Casimir bounds for Cr₇Fe as a ring of 8

Sites 1…7 are Cr³⁺ (s = 3/2); site 8 is Fe²⁺ (s = 2). H = Σ J Sᵢ·Sⱼ over 8 bonds (model values, cm⁻¹):
J = 12 on 1–2, 2–3, 3–4, 4–5, 5–6, 6–7
J = 6 on 1–8, 7–8
Bound E₀, the lowest of its 81,920 energies, by splitting H into solvable pieces.

Bounds, including those in the coupled state's steps, are rounded outwards (lower ones down, upper ones up). Gaps, the slack and its shares come from the printed numbers.

If H is a sum of pieces, E₀ is at least the sum of their lowest eigenvalues. S(A) sums the spins on the sites A, so S(A)² = Σ s(s+1) + 2Σ Sᵢ·Sⱼ. Two such spins of sizes a and b, coupled to c (written a ⊗ b → c), have S(A)·S(B) = [c(c+1) − a(a+1) − b(b+1)]/2. Images are under (1 7)(2 6)(3 5).

Minimizing each bond, E₀ ≥ −6×12×(3/2)×(3/2 + 1) − 2×6×(3/2)×(2 + 1) = −324. That would need S₁·S(2,8) = −3.75 − 4.5 = −8.25, below its minimum −6.75.

A star is a site with some of its neighbours. A linear program shares the couplings among stars:
  6 S₁·S(2,8) ≥ −6×(3/2)×(7/2 + 1) = −40.5; likewise S₇·S(6,8)
  6 S₂·S(1,3) ≥ −6×(3/2)×(3 + 1) = −36; likewise S₆·S(5,7)
  6 S₃·S(2,4) ≥ −6×(3/2)×(3 + 1) = −36; likewise S₅·S(4,6)
  6 S₄·S(3,5) ≥ −6×(3/2)×(3 + 1) = −36
Pairs in several pieces get their full J: 2×6 = 12 on 1–2, 2–3, 3–4 (and pairs equivalent by symmetry). So E₀ ≥ −2×40.5 − 2×36 − 2×36 − 36 = −261.

Any state's mean energy bounds E₀ from above. A collinear state with 2, 4, 6, 8 down satisfies every bond and gives −6×27 − 2×18 = −198. In a coupled state Sᵢ acts as gᵢS(A) (projection theorem), with g = 1 at first. Joining A to B adds the energy K times the product S(A)·S(B), where K = Σ J gᵢgⱼ over the bonds between them:
  Align S(1,3) to 3: g = 1/2.
  Align S(6,8) to 7/2: g = 3/7 for s = 3/2 and 4/7 for s = 2.
  S(6,8) with S₇, 7/2 ⊗ 3/2 → 2: product (6 − 15.75 − 3.75)/2 = −6.75, K = 12×(3/7) + 6×(4/7) = 60/7, energy −405/7; g scales by (15.75 − 6.75)/6 = 3/2 and −1/2.
  S₄ with S(6,7,8), 3/2 ⊗ 2 → 7/2: product (15.75 − 3.75 − 6)/2 = 3, K = 0, energy 0; g scales by (3.75 + 3)/15.75 = 3/7 and 4/7.
  S(4,6,7,8) with S₅, 7/2 ⊗ 3/2 → 2: product (6 − 15.75 − 3.75)/2 = −6.75, K = 12×(3/7) + 12×(18/49) = 468/49, energy −3159/49; g scales by (15.75 − 6.75)/6 = 3/2 and −1/2.
  S₂ with S(4…8), 3/2 ⊗ 2 → 7/2: product (15.75 − 3.75 − 6)/2 = 3, K = 0, energy 0; g scales by (3.75 + 3)/15.75 = 3/7 and 4/7.
  S(1,3) with S(2,4…8), 3 ⊗ 7/2 → 1/2: product (0.75 − 12 − 15.75)/2 = −13.5, K = 2×12×(3/7)×(1/2) + 6×(144/343)×(1/2) + 12×(18/49)×(1/2) = 2952/343, energy < −116.186.
So E₀ ≤ −405/7 − 3159/49 − 116.186 < −238.51, with S = 1/2.

method | certified E₀ | relative gap to −249.46
8 bonds | ≥ −324.00 | 30%
+ 8 stars | ≥ −261.00 | 4.6%
+ mixtures of S(A)², S(B)², S(A)·S(B) (0.3 s) | ≥ −261.00 | 4.6%
SDP, ⟨O†O⟩ ≥ 0 for O linear in the spins (16 moments, <0.1 s) | ≥ −326.93 | 31%
SDP, O quadratic (230 moments, 0.3 s) | ≥ −250.99 | 0.61%
collinear | ≤ −198.00 | 21%
coupled | ≤ −238.51 | 4.4%
matrix-product state (44 multiplets kept, S = 1/2, 1 s) | ≤ −249.46 | 0

Uncertified ⟨Sᵢ·Sⱼ⟩, averaged over images, in the matrix-product state (coupled state in brackets): −2.91 (−2.89) on 1–2, −3.59 (−3.35) on 1–8, −2.83 (−2.69) on 2–3, −2.85 (−2.69) on 3–4. The last split's slack, −249.46 + 261 = 11.54, divides among its pieces by how far their means in that state (from unrounded correlations) exceed their minima:
piece | mean | minimum | share with images
6 S₃·S(2,4) | −34.1 | −36 | 33%
6 S₂·S(1,3) | −34.5 | −36 | 26%
6 S₁·S(2,8) | −39.03 | −40.5 | 25%
6 S₄·S(3,5) | −34.2 | −36 | 16%